Moments of a positive wave function for a sextic potential in two dimensions

(a) A particle in two dimensions has H = −∇² + V with V = 4r⁶ + 8r⁴ − 10r² (ħ²/2m = 1). E₀ is its lowest energy with angular momentum ℓ = 2. Enclose E₀ by the method of Handy and Bessis, with no trial state.
(b) As in (a), with ℓ = 3.

Bounds are rounded outwards (lower ones down, upper ones up). Gaps and percentages come from the rounded numbers as printed.

(a) Writing ψ = r²e^(2iθ)f(r) makes f a radial function in 6 dimensions, with ∇²f = f″ + 5f′/r and weight r⁵.

The lowest eigenfunction f is positive, so μₙ = (r²ⁿ e^(−r⁴/2 − r²), f) are moments of a positive measure; set μ₀ = 1. Moving H onto the test function gives Eμₙ = (H(r²ⁿ e^(−r⁴/2 − r²)), f), which fixes each next moment.

Eμ₀ = 12μ₀ + 2μ₁ gives μ₁ = (E − 12)/2. Now μ₁ ≥ 0, that is E ≥ 12.

Eμ₁ = −12μ₀ + 20μ₁ + 10μ₂ gives μ₂ = (E² − 32E + 264)/20. By Cauchy–Schwarz, μ₀μ₂ − μ₁² ≥ 0, that is −E² + 22E − 114 ≥ 0. Its real zeros are near 8.35 and 13.6458. It is negative for E ≥ 13.65, so E₀ < 13.65.

Eμ₂ = −32μ₁ + 28μ₂ + 18μ₃ gives μ₃ = (E³ − 60E² + 1480E − 11232)/360. By Cauchy–Schwarz, μ₁μ₃ − μ₂² ≥ 0, that is −E⁴ + 54E³ − 742E² + 1776E + 11664 ≥ 0. Its real zeros are near −2.75, 9.27, 13.46054 and 34.0. It is negative on [12, 13.46], so E₀ > 13.46.

Eμ₃ = −60μ₂ + 36μ₃ + 26μ₄ gives μ₄ = (E⁴ − 96E³ + 4720E² − 99072E + 689472)/9360. By Cauchy–Schwarz, μ₂μ₄ − μ₃² ≥ 0, that is −E⁶ + 102E⁵ − 3194E⁴ + 30432E³ − 11104E² − 438912E − 466560 ≥ 0. Its real zeros are near −2.36, −1.26, 6.54, 13.54118, 34.9 and 50.6. It is negative on [13.542, 13.65], so E₀ < 13.542.

So 13.460 ≤ E₀ ≤ 13.542, a gap of 0.51% of the height above the bottom of the well (16.0). Numerically (uncertified) E₀ ≈ 13.5151. On the same scale the lower bounds 12.000 and 13.460 miss it by 9.5% and 0.34%, and the upper bounds 13.650 and 13.542 by 0.84% and 0.17%.

(b) Writing ψ = r³e^(3iθ)f(r) makes f a radial function in 8 dimensions, with ∇²f = f″ + 7f′/r and weight r⁷.

Eμ₀ = 16μ₀ + 6μ₁ gives μ₁ = (E − 16)/6. Now μ₁ ≥ 0, that is E ≥ 16.

Eμ₁ = −16μ₀ + 24μ₁ + 14μ₂ gives μ₂ = (E² − 40E + 480)/84. By Cauchy–Schwarz, μ₀μ₂ − μ₁² ≥ 0, that is −E² + 26E − 88 ≥ 0. Its real zeros are near 4.00 and 22.0000. It is negative for E ≥ 22.01, so E₀ < 22.01.

Eμ₂ = −40μ₁ + 32μ₂ + 22μ₃ gives μ₃ = (E³ − 72E² + 2320E − 24320)/1848. By Cauchy–Schwarz, μ₁μ₃ − μ₂² ≥ 0, that is −E⁴ + 66E³ − 964E² − 1920E + 47360 ≥ 0. Its real zeros are near −6.46, 8.00, 21.1683 and 43.3. It is negative on [16, 21.16], so E₀ > 21.16.

So 21.16 ≤ E₀ ≤ 22.01, a gap of 3.5% of the height above the bottom of the well (24.0). Numerically (uncertified) E₀ ≈ 21.476. On the same scale the lower bounds 16.00 and 21.16 miss it by 23% and 1.3%, and the upper by 2.2%.